Barta's bound for the XXZ model on a polyhedron of 9 quadrilaterals

For 11 spins 1/2, H = Σ (SᵢˣSⱼˣ + SᵢʸSⱼʸ + 0.5 SᵢᶻSⱼᶻ) over 18 bonds: the path 1–2–…–11, 1–4, 1–8, 2–9, 3–10, 4–7, 5–10, 6–11, 8–11. Bound the lowest energy E with total Sᶻ = 1/2, and the step from E to the lowest energy with Sᶻ = 3/2.

Bounds are rounded outwards (lower ones down, upper ones up) unless marked “about”, and the stars' minima are rounded down. Errors and the step's range come from the printed bounds.

Rotating the sublattice {2,4,6,8,10} by π about z (Marshall) makes every exchange element −1/2, so E ≥ min Hψ/ψ for any ψ > 0 on the 462 configurations with 5 spins down. If a counts antiparallel bonds, ψ = 1 has Hψ/ψ = 2.25 − 0.75a. As a is at most 18 and averages 18×2×5×6/(11×10) = 108/11, −11.25 ≤ E ≤ −5.113.

Take ψ = tᵃ with t = 1.22. Exchanging an antiparallel bond's spins adds −½t^(the change in a) to the diagonal energy. The worst configuration at each a:
a | configurations | down spins of the worst | Hψ/ψ
18 | 1 | {2,4,6,8,10} | −2.25 − ½(6t⁻⁴ + 12t⁻⁵) ≥ −5.825
15 | 6 | {1,3,5,7,9} | −1.5 − ½(2t⁻² + 6t⁻³ + 3t⁻⁴ + 4t⁻⁵) ≥ −5.242
14 | 6 | {2,4,5,8,10} | −1.25 − ½(t⁴ + 2t⁻¹ + 6t⁻³ + 3t⁻⁴ + 2t⁻⁵) ≥ −5.877
13 | 24 | {3,4,6,8,9} | −1 − ½(2t + 2 + 4t⁻¹ + 2t⁻² + 2t⁻³ + t⁻⁴) ≥ −6.308
12 | 45 | {2,3,5,6,8} | −0.75 − ½(4t + 4 + 4t⁻³) ≥ −6.292
11 | 72 | {3,4,5,8,9} | −0.5 − ½(t² + 3t + 2 + 5t⁻¹) ≥ −6.124
10 | 105 | {1,4,5,6,9} | −0.25 − ½(2t³ + t² + 2t + 2 + 2t⁻¹ + t⁻²) ≥ −6.186
9 | 92 | {3,4,7,8,9} | −½(t⁴ + 2t³ + 4t + 2) ≥ −6.364
8 | 63 | {1,2,4,5,6} | 0.25 − ½(2t⁵ + 2t² + 2t + 2) ≥ −6.162
7 | 30 | {1,3,4,7,8} | 0.5 − ½(t⁵ + t⁴ + 3t³ + t² + 1) ≥ −5.927
6 | 18 | {1…5} | 0.75 − ½(2t⁵ + t⁴ + t³ + t² + t) ≥ −5.323
So E ≥ −6.364. Raising t worsens the row a = 9, and lowering it a = 13. Numerically, those values of a hold 9.2% and 17% of the true state's weight.

For comparison, a star of d bonds with Sᶻ = m has its lowest level at −Δ/4 − ½√((d+1)²/4 + (Δ² − 1)m²) if |m| ≤ (d − 1)/2, where Δ = 0.5 is the zz coupling. Its polarized states, at Δd/4, lie higher. H is the sum of the stars of 3 and 4 bonds around {2,4,6,8,10}, with the minima −0.125 − 4/4 and −0.125 − ½√(2.5² − 0.75×0.5²), so E ≥ −2×1.125 − 3×1.357 = −6.321.

The eigenvector certifies −5.80019 ≤ E ≤ −5.80018. Barta's and Rayleigh's bounds, each optimized, with parameters counted after symmetry and errors relative to that upper end:
  tᵃ (1 parameter): −6.323 (9.0%) and −5.731 (1.2%)
  a factor per bond and site (4 parameters): −6.279 (8.3%) and −5.743 (0.99%)
  + pairs at distance 2 (9 parameters): −6.007 (3.6%) and −5.785 (0.26%)
  + all pairs (9 parameters): −6.007 (3.6%) and −5.785 (0.26%)
Rayleigh's best t is about 1.228, and at its unrounded value Barta's bound is about −6.4.

With 4 spins down, such functions give [−5.318, −5.1725]. So by them alone the step lies between −5.318 + 5.785 = 0.467 and −5.1725 + 6.007 = 0.8345. That sector's eigenvector certifies [−5.17666, −5.17665], and the two eigenvectors narrow the difference to [0.62352, 0.62354].